Weighted clusters for the transverse-field Ising ferromagnet on the doubly decorated diamond lattice, J = (−1, −1), h = 1.5

Spins 1/2 with Pauli matrices X, Y, Z sit on the infinite diamond lattice with two extra sites in a row on every bond. Its 3D cell has ten sites (A1, A2, B1 to B8), and B3(0,−1,0) is B3 shifted by (0,−1,0) cells. Each cell's twelve bonds form two symmetry classes:
class 1, J₁ = −1: A1–B1, A1–B2, A1–B5, A1–B7, A2–B3(0,−1,0), A2–B4, A2–B6, A2–B8 (making four-arm stars)
class 2, J₂ = −1: B1–B3, B2–B4, B5–B6(1,0,0), B7–B8(0,0,−1) (making dimers)
H = Σ J ZᵢZⱼ − h Σ Xᵢ counts each bond once, with h = 1.5. Bound the ground-state energy per site, e.

Bounds are rounded outwards (lower ones down, upper ones up), and a tiny safety margin can shift even round values. Unless stated otherwise, gaps and percentages come from the printed numbers.

Let z₁, z₂ be the means of ⟨ZZ⟩ over each class and x(A), x(B) those of ⟨X⟩ over each letter's sites. Then e = −0.8 z₁ − 0.4 z₂ − 0.3 x(A) − 1.2 x(B). A site's X term anticommutes with its half of its bonds, of norm 2 at an A site and 1 at a B site. Their squares add, so e ≥ −(1/5)√(1.5² + 2²) − (4/5)√(1.5² + 1²) ≥ −1.9423.

Any state bounds e from above. These repeat a unit along the given cell vectors, perhaps with commuting or disjoint gates on top, so that interval arithmetic can evaluate them on the infinite lattice.
optimized unit | repeated by | e ≤
ten unentangled spins | (1,0,0) (0,1,0) (0,0,1) | −1.6898
ten spins with 12 commuting gates exp(−iθSᶻSᶻ), one a bond, in local axes | (1,0,0) (0,1,0) (0,0,1) | −1.7171
one 11-site and one 9-site cluster | (1,0,0) (0,1,2) (0,1,0) | −1.7145
one 10-site cluster joined by two 4-site gates | (1,0,0) (0,1,0) (0,0,1) | −1.7233

For Anderson's cluster bound, spread one cell's total couplings, −8 for z₁, −4 for z₂, −3 for x(A) and −12 for x(B), over the matching terms in a cluster, to make an operator W. Averaged over its symmetry copies, ⟨W⟩ = 10e in the ground state, so e ≥ λ/10 for its lowest eigenvalue λ. The weights can be tuned, and other terms added with weights that cancel over equivalent places, since neither changes that average. These are five of 14 clusters tried with tuned weights, each the best trade-off of bound and simplicity in its size range:
I, a class-2 bond with its two neighbours: B1, B3, A1, A2(0,1,0)
II, A1 with its four neighbours and two further sites: A1, B1, B3, A2(0,1,0), B2, B5, B7
III, A1 with its four neighbours and four further sites: A1, B1, B2, B5, B7, B3, B4, B6(1,0,0), B8(0,0,−1)
IV, A1 with its four neighbours and six further sites: A1, B1, B2, B5, B7, B4, B6(1,0,0), B8(0,0,−1), A2, A2(1,0,0), A2(0,0,−1)
V, A1 with its four neighbours and eight further sites: A1, B1, B2, B5, B7, B3, B4, B6(1,0,0), B8(0,0,−1), A2, A2(1,0,0), A2(0,1,0), A2(0,0,−1)

The table has certified lower bounds on e, with the number of free weights in brackets. The gap is from a row's best bound to the best trial state's energy, relative to that energy's magnitude, 1.7233.
cluster | sites | bonds by class | equal weights | tuned weights | added pair terms | added three-site terms | gap | seconds
I | 4 | 2+1 | −1.7946 | none free | none free | none free | 4.1% | <0.1
II | 7 | 5+1 | −1.8367 | −1.7538 (5) | −1.7476 (15) | −1.7472 (41) | 1.4% | 0.7
III | 9 | 4+4 | −1.7947 | −1.7448 (1) | none free | none free | 1.2% | 0.3
IV | 11 | 7+3 | −1.7832 | −1.7384 (5) | −1.7351 (21) | −1.7345 (113) | 0.65% | 18
V | 13 | 8+4 | −1.7762 | −1.7340 (3) | −1.7339 (8) | not run | 0.62% | 10
On V, tuned weights close 80% of the gap from −1.7762 and added pair terms 0.19%.

Number the sites of IV from 1 to 11. Each row's terms share its weight evenly.
for | terms | equal weight | mean in a ground state of that W | tuned weight
z₁ | 1–2 | −8/7 | 0.485 | −0.9
z₁ | 1–3, 1–4, 1–5 | −24/7 | 0.566 | −5.8
z₁ | 6–9, 7–10, 8–11 | −24/7 | 0.500 | −1.3
z₂ | 3–6, 4–7, 5–8 | −4 | 0.481 | −4
x(A) | 1 | −0.75 | 0.515 | −2.8
x(A) | 9, 10, 11 | −2.25 | 0.838 | −0.2
x(B) | 2 | −12/7 | 0.871 | −0.6
x(B) | 3, 4, 5 | −36/7 | 0.759 | −7.8
x(B) | 6, 7, 8 | −36/7 | 0.783 | −3.6
Equal weights let x(B) be 0.759 on site 3 but 0.871 on the equivalent site 2. Tuning gives these two terms the weights −2.6 and −0.60, and both means become 0.791 in a mixture of the tuned W's lowest states. With these rounded weights, interval Cholesky factorization proves W ≥ −17.3849, so e ≥ −1.7385. The table's −1.7384 comes from a separate certificate, with the weights tuned to seven decimals.

That optimum still tells apart operators that the lattice makes equivalent. Added terms equalize the sets (a) and (b) in turn, each the best of up to four tried, using two of the 16 further free weights.
set | added terms | mean just before its turn | weight
(a) | Z₂Z₉, Z₂Z₁₀, Z₂Z₁₁ | 0.444 | 0.3
(a) | Z₄Z₉, Z₅Z₉, Z₃Z₁₀, Z₅Z₁₀, Z₃Z₁₁, Z₄Z₁₁ | 0.375 | −0.3
(b) | Z₂Z₆, Z₂Z₇, Z₂Z₈ | 0.355 | 0.3
(b) | Z₃Z₇, Z₃Z₈, Z₄Z₈, Z₄Z₆, Z₅Z₆, Z₅Z₇ | 0.318 | −0.3
The nine earlier weights are now −0.9, −5.9, −1.2, −4, −2.8, −0.2, 0, −8.5, −3.5. With this rounding, W ≥ −17.3590, so e ≥ −1.7359, a gain of 0.0026. With unrounded weights, the two steps bring 75% and 25% of the gain. The table's −1.7351 comes from a separate certificate, with all 21 free weights tuned to seven decimals.

The best lower bound is the table's entry for V with added pair terms, whose certificate isn't printed. So −1.7339 ≤ e ≤ −1.7233, which is 0.0335 to 0.0441 below the unentangled state's −1.6898. Quantum Monte Carlo on 640 sites at temperature 1/10 gives an uncertified −1.7250 ± 0.0003, 84% of the way from the lower bound to the upper.
uncertified mean | optimum of cluster V | best trial state | difference × coefficient in e
z₁ | 0.5084 | 0.5427 | −0.0274
z₂ | 0.4634 | 0.4937 | −0.0121
x(A) | 0.6490 | 0.5947 | 0.0163
x(B) | 0.7893 | 0.7611 | 0.0338
The last column adds up to 0.0106, which is cluster V's gap.

Retuning cluster IV, without added terms, at other values of h gives these bounds, beside its uncertified means:
h | e ≥ | z₁ | z₂ | x(A) | x(B)
0 | −1.2001 | 1.00 | 1.00 | 0.00 | 0.00
0.5 | −1.2566 | 0.96 | 0.94 | 0.13 | 0.25
1 | −1.4298 | 0.82 | 0.76 | 0.31 | 0.51
2 | −2.1623 | 0.30 | 0.29 | 0.85 | 0.92
2.5 | −2.6254 | 0.22 | 0.21 | 0.91 | 0.95
3.5 | −3.5875 | 0.15 | 0.15 | 0.96 | 0.98
Used as a trial state at another h, the original ground state has energy e + (−0.2 x(A) − 0.8 x(B))(h − 1.5), which can't be below that row's bound. Since e ≤ −1.7233, h = 2 gives 0.2 x(A) + 0.8 x(B) ≤ (−2.1623 + 1.7233)/(−0.5) ≤ 0.878 and h = 1 gives 0.2 x(A) + 0.8 x(B) ≥ (−1.4298 + 1.7233)/0.5 ≥ 0.587.